The best shape of cluster for the periodic Anderson model on the cubic lattice of columnar dimers at n = 1

Spin-½ electrons move on an infinite three-dimensional lattice with sites A and B in each cell. Each site i also has a second orbital, labelled i′. Each cell's bonds, with the far end's cell offset in brackets, are of three types:
  α (dimers): A–B, with t = 1
  β (between dimers): B–A(1,0,0), with t = 0.3
  γ (between dimers): A–A(0,1,0), B–B(0,1,0), A–A(0,0,1), B–B(0,0,1), with t = 0.3
Each site has six bonds.

  H = −Σ_bonds t T_ij + Σ_sites [U₂ d_i′ + ε′ n_i′ − v T_ii′],

with T_ij = Σ_σ (c†_iσ c_jσ + h.c.), n_i = n_i↑ + n_i↓ and d_i = n_i↑ n_i↓. Here U₂ = 2, ε′ = −1 and v = 0.75. There is n = 1 electron per site, and e is the ground-state energy per site.

Which of these clusters of four sites gives the highest lower bound on e? Sites are named by position, so B100 is site B of cell (1,0,0).
  (a) A000 B000 A001 A100
  (b) A010 B010 A100 A110
  (c) A000 B000 B001 A101
  (d) A000 B000 B001 A100

Bounds are rounded outwards (lower ones down, upper ones up). Gaps come from the printed numbers.

Averaging a ground state over the lattice's symmetries keeps its energy and gives equivalent terms equal means. All sites are equivalent. So if a cluster operator h has the same total coefficient, for each type of term, as one cell of H − μ Σ (n_i + n_i′), then 2e − 2μ = ⟨h⟩, which is at least the lowest level λ of h over all sectors of particle number and Sᶻ. Each bound has its own best μ, and a cluster's means refer to a mixture of the lowest states of h with the right density. A cell has one α bond, one β bond and four γ bonds, so with the sites numbered as listed, equal weights are:
cluster | bonds | shape | weight of a bond (α, β, γ) | of a site
(a) | α 12, β 24, γ 13 | path | 1, 1, 4 | 1/2
(b) | α 12, β 24, γ 34 | path | 1, 1, 4 | 1/2
(c) | α 12, β 34, γ 23 | path | 1, 1, 4 | 1/2
(d) | α 12, β 24, γ 23 | star | 1, 1, 4 | 1/2

Upper bounds come from trial states. Uncorrelated sites, filled at random so as to minimize just the on-site terms, have energy about −1.4014. A Hartree–Fock state in a doubled cell (local spins up to 0.18 per orbital, hardly any net spin) gives e ≤ −1.7501. Separate rods holding 13/24 of the bonds, in matrix-product states of bond dimension 50, give e ≤ −1.7333. A gap is the distance from a lower bound to −1.7501, relative to the energy −1.4014 + 1.7501 = 0.3487 gained over the uncorrelated sites.

Each bound is at its best μ. N lists the particle numbers in one optimal mixture, with uncertified probabilities.
cluster | equal weights | optimized weights | gap | N | seconds
(a) | −2.4263 | −2.3066 | 160% | 3 (0.012), 4 (0.979), 5 (0.007), others (0.002) | 23
(b) | −2.5760 | −2.5732 | 236% | 4 | 27
(c) | −2.4196 | −2.2887 | 154% | 3 (0.012), 4 (0.979), 5 (0.007), others (0.002) | 23
(d) | −2.4017 | −2.1974 | 128% | 3 (0.047), 4 (0.907), 5 (0.046) | 47

Cluster (d) is best either way. Reweighting helps (d) most, by 0.2043.

The weights of (b), at μ = −1.202, round to
  h = −0.266 T_11′ − 0.36 T_22′ − 0.458 T_33′ − 0.416 T_44′ − T_12 − 0.3 T_24 − 1.2 T_34 + 0.711 d_1′ + 0.965 d_2′ + 1.221 d_3′ + 1.103 d_4′ − 0.025 n_1′ + 0.137 n_2′ + 0.206 n_3′ + 0.086 n_4′ + 0.524 n_1 + 0.587 n_2 + 0.644 n_3 + 0.649 n_4.
With 0, 1, 2, … electrons the lowest levels are about 0.00, −0.84, −1.67, −2.21, −2.742, −2.743, −2.66, −2.44, −2.09, −1.41, −0.41, 0.65, 1.99, 3.66, 5.35, 7.47, 9.62. The proved minimum gives e ≥ [−2.7427 − 1.202 × 2]/2 ≥ −2.5734. A separate certificate, not shown, has less rounded coefficients, and its own minimum over all particle numbers gives −2.5732.

The weights of (c), at μ = −1.39, round to
  h = −0.46 T_11′ − 0.55 T_22′ − 0.49 T_33′ − T_12 − 0.3 T_34 − 1.2 T_23 + 1.02 d_1′ + 1.64 d_2′ + 1.34 d_3′ + 0.39 n_1′ + 0.39 n_3′ + 0.53 n_1 + 1.22 n_2 + 0.86 n_3 + 0.17 n_4.
The levels are about 0.00, −0.89, −1.766, −1.795, −1.798, −1.798, −1.798, −1.72, −1.45, −1.13, −0.45, 0.64, 2.11, 3.69, 5.52, 8.32, 11.12. The proved minimum gives e ≥ [−1.7983 − 1.39 × 2]/2 ≥ −2.2892. A separate certificate with less rounded coefficients gives −2.2887.

For (d), at μ = −1.28, h is the sum over rows of the coefficient times the average of the operators.
operators | equal share | mean at equal shares (uncertified) | optimized coefficient, rounded
T_ii′, total −1.5:
  T_11′ | 1/4 | 0.71 | −0.38
  T_22′ | 1/4 | 0.56 | −0.61
  T_33′ | 1/4 | 0.65 | −0.51
  T_44′ | 1/4 | 0.82 | 0
d_i′, total 4:
  d_1′ | 1/4 | 0.003 | 0.33
  d_2′ | 1/4 | 0.001 | 2.69
  d_3′ | 1/4 | 0.003 | 0.98
  d_4′ | 1/4 | 0.0004 | 0
n_i′, total 0.56:
  n_1′ | 1/4 | 0.50 | 0.32
  n_2′ | 1/4 | 0.09 | −0.11
  n_3′ | 1/4 | 0.37 | 0.35
  n_4′ | 1/4 | 0.75 | 0
n_i, total 2.56:
  n_1 | 1/4 | 0.50 | 0.46
  n_2 | 1/4 | 0.92 | 1.43
  n_3 | 1/4 | 0.62 | 0.67
  n_4 | 1/4 | 0.25 | 0
The terms that leave no choice add −T_12 − 0.3 T_24 − 1.2 T_23.
The levels are about 0.00, −0.93, −1.835, −1.838, −1.838, −1.838, −1.838, −1.836, −1.820, −1.72, −1.19, −0.40, 0.65, 2.11, 4.15, 7.11, 10.24. The proved minimum gives e ≥ [−1.8380 − 1.28 × 2]/2 = −2.1990. A separate certificate with less rounded coefficients gives −2.1974. Equal weights let ⟨n_2⟩ exceed ⟨n_4⟩ by 0.67, and the optimum brings both to about 0.65.

The gap 0.4473 of (d) splits among the terms of H by the difference of their uncertified means:
term | coefficient per site | mean in the bound | in the best trial state | part of the gap
T_ii′ | −0.75 | 0.786 | 0.880 | −0.071
T_ij on α bonds | −0.5 | 1.049 | 0.984 | 0.033
T_ij on β bonds | −0.15 | 0.434 | 0.272 | 0.024
T_ij on γ bonds | −0.6 | 1.124 | 0.247 | 0.526
d_i′ | 2 | 0.005 | 0.019 | 0.028
n_i′ | −1 | 0.353 | 0.446 | −0.093

Two shapes can share H, each adding its own λ. Pairing (d) with (c) gains nothing at this precision. No other pair was tried.

Result: −2.1974 ≤ e ≤ −1.7501, a gap of 128%. The lower bound comes from the separate certificate for cluster (d).

With U₂ tripled, the optimized bounds become (a) −2.2955, (b) −2.5662, (c) −2.2773 and (d) −2.1880, so the lead is unchanged.